Three strictly correlated electrons in a dot of 15 squares

In the continuous plane, the density ρ is constant on unit squares, listed with their lowest corners: A (3,0) 0.2, B (2,1) 0.2, C (3,1) 0.3, D (6,1) 0.1, E (0,2) 0.1, F (1,2) 0.1, G (2,2) 0.3, H (3,2) 0.4, J (4,2) 0.3, K (5,2) 0.1, L (6,2) 0.1, M (1,3) 0.1, P (2,3) 0.2, Q (3,3) 0.3, R (4,3) 0.2. Pairs at distance d repel with w = 1/d. V is the least mean repulsion of any plan, a joint distribution of the 3 positions with density ρ.

Bounds on V are rounded outwards (lower ones down, upper ones up). Gaps come from the printed numbers.

With ∫rρ = (10.4, 7.3) and ∫r²ρ = 61.60, the mean d² of a pair is at most (61.60 − 161.45/3) ≈ 7.78, which would need a fixed centre of mass. As w is falling and convex in d², V ≥ 1.075.

A plan on cell centres becomes a continuous one, with the same distances, when all particles slide together across their cells. This one gives V ≤ 1.393:
probability | cells | d² | repulsion, rounded
0.1 | AGJ | 5, 5, 4 | 0.447 + 0.447 + 0.500 = 1.394
0.1 | AHP | 4, 10, 2 | 0.500 + 0.316 + 0.707 = 1.523
0.2 | BJQ | 5, 5, 2 | 0.447 + 0.447 + 0.707 = 1.601
0.1 | CEQ | 10, 4, 10 | 0.316 + 0.500 + 0.316 = 1.132
0.2 | CGR | 2, 5, 5 | 0.707 + 0.447 + 0.447 = 1.601
0.1 | DHP | 10, 20, 2 | 0.316 + 0.224 + 0.707 = 1.247
0.1 | FHL | 4, 25, 9 | 0.500 + 0.200 + 0.333 = 1.033
0.1 | HKM | 4, 5, 17 | 0.500 + 0.447 + 0.243 = 1.190

For a lower bound, take any plan and round each coordinate up or down at random, independently and without bias, to a mesh of spacing h. That adds a variance of h²/6 on average, so if w″ ≤ κ the repulsion rises by at most κh²/6 for each pair and axis, or κh² in all. Lowering 1/d to (3c² − d²)/(2c³) for d < c makes κ = 2/c³. Whatever the plan, each cell's weight goes equally to its corners, giving node occupations m. So for any potential u on the nodes, the rounded plan costs at least the mesh bound, Σmu + min(repulsion − Σu), minimized over all their configurations. For h = 1 and c = 2.4, with an optimal u rounded:
y = 0, x = 3, 4: m = 0.05, 0.05; u = 0.203, 0.196
y = 1, x = 2, 3, 4, 6, 7: m = 0.05, 0.175, 0.125, 0.025, 0.025; u = 0.313, 0.44, 0.399, 0.127, 0
y = 2, x = 0, 1, 2, 3, 4, 5, 6, 7: m = 0.025, 0.05, 0.15, 0.3, 0.25, 0.1, 0.075, 0.05; u = 0.062, 0.219, 0.458, 0.602, 0.582, 0.37, 0.183, 0.026
y = 3, x = 0, 1, 2, 3, 4, 5, 6, 7: m = 0.025, 0.075, 0.175, 0.3, 0.3, 0.15, 0.05, 0.025; u = 0.062, 0.219, 0.458, 0.599, 0.582, 0.378, 0.183, 0.026
y = 4, x = 1, 2, 3, 4, 5: m = 0.025, 0.075, 0.125, 0.125, 0.05; u = 0.161, 0.313, 0.449, 0.419, 0.274
Rounded down, Σmu is 1.2936 and the minimum is −0.1461, with particles at (7, 1), (3, 2) and (3, 3).

Finer meshes, with upper bounds from sliding plans across cells of side h (the best of which stands for V in gap/V), give
h | nodes | c | mesh bound | κh², rounded up | V ≥ | V ≤ | gap/V | time
1 | 28 | 2.4 | 1.147 | 0.145 | 1.002 | 1.393 | 30% | 0.03 s
1/2 | 85 | 2.1 | 1.223 | 0.054 | 1.169 | 1.307 | 11% | 0.1 s
1/3 | 172 | 1.9 | 1.252 | 0.033 | 1.219 | 1.295 | 5.9% | 0.7 s
1/4 | 289 | 1.9 | 1.255 | 0.019 | 1.236 | 1.291 | 4.3% | 3 s

Averages over the finest plan (uncertified):
one electron in | the others' centre | nearest neighbour
A, around (3.5, 0.5) | (3.4, 2.9) | 2.3
B, around (2.5, 1.5) | (3.9, 2.9) | 2.0
C, around (3.5, 1.5) | (3.3, 3.0) | 1.8
D, around (6.5, 1.5) | (3.2, 2.6) | 3.3
E, around (0.5, 2.5) | (3.8, 2.5) | 2.9
F, around (1.5, 2.5) | (4.1, 2.7) | 2.2
G, around (2.5, 2.5) | (4.3, 2.2) | 1.8
H, around (3.5, 2.5) | (3.4, 2.5) | 1.8
J, around (4.5, 2.5) | (2.6, 2.4) | 1.9
K, around (5.5, 2.5) | (2.6, 2.5) | 2.2
L, around (6.5, 2.5) | (3.0, 2.5) | 3.1
M, around (1.5, 3.5) | (4.0, 2.3) | 2.3
P, around (2.5, 3.5) | (3.8, 1.9) | 2.0
Q, around (3.5, 3.5) | (3.5, 2.0) | 1.8
R, around (4.5, 3.5) | (3.0, 1.9) | 2.0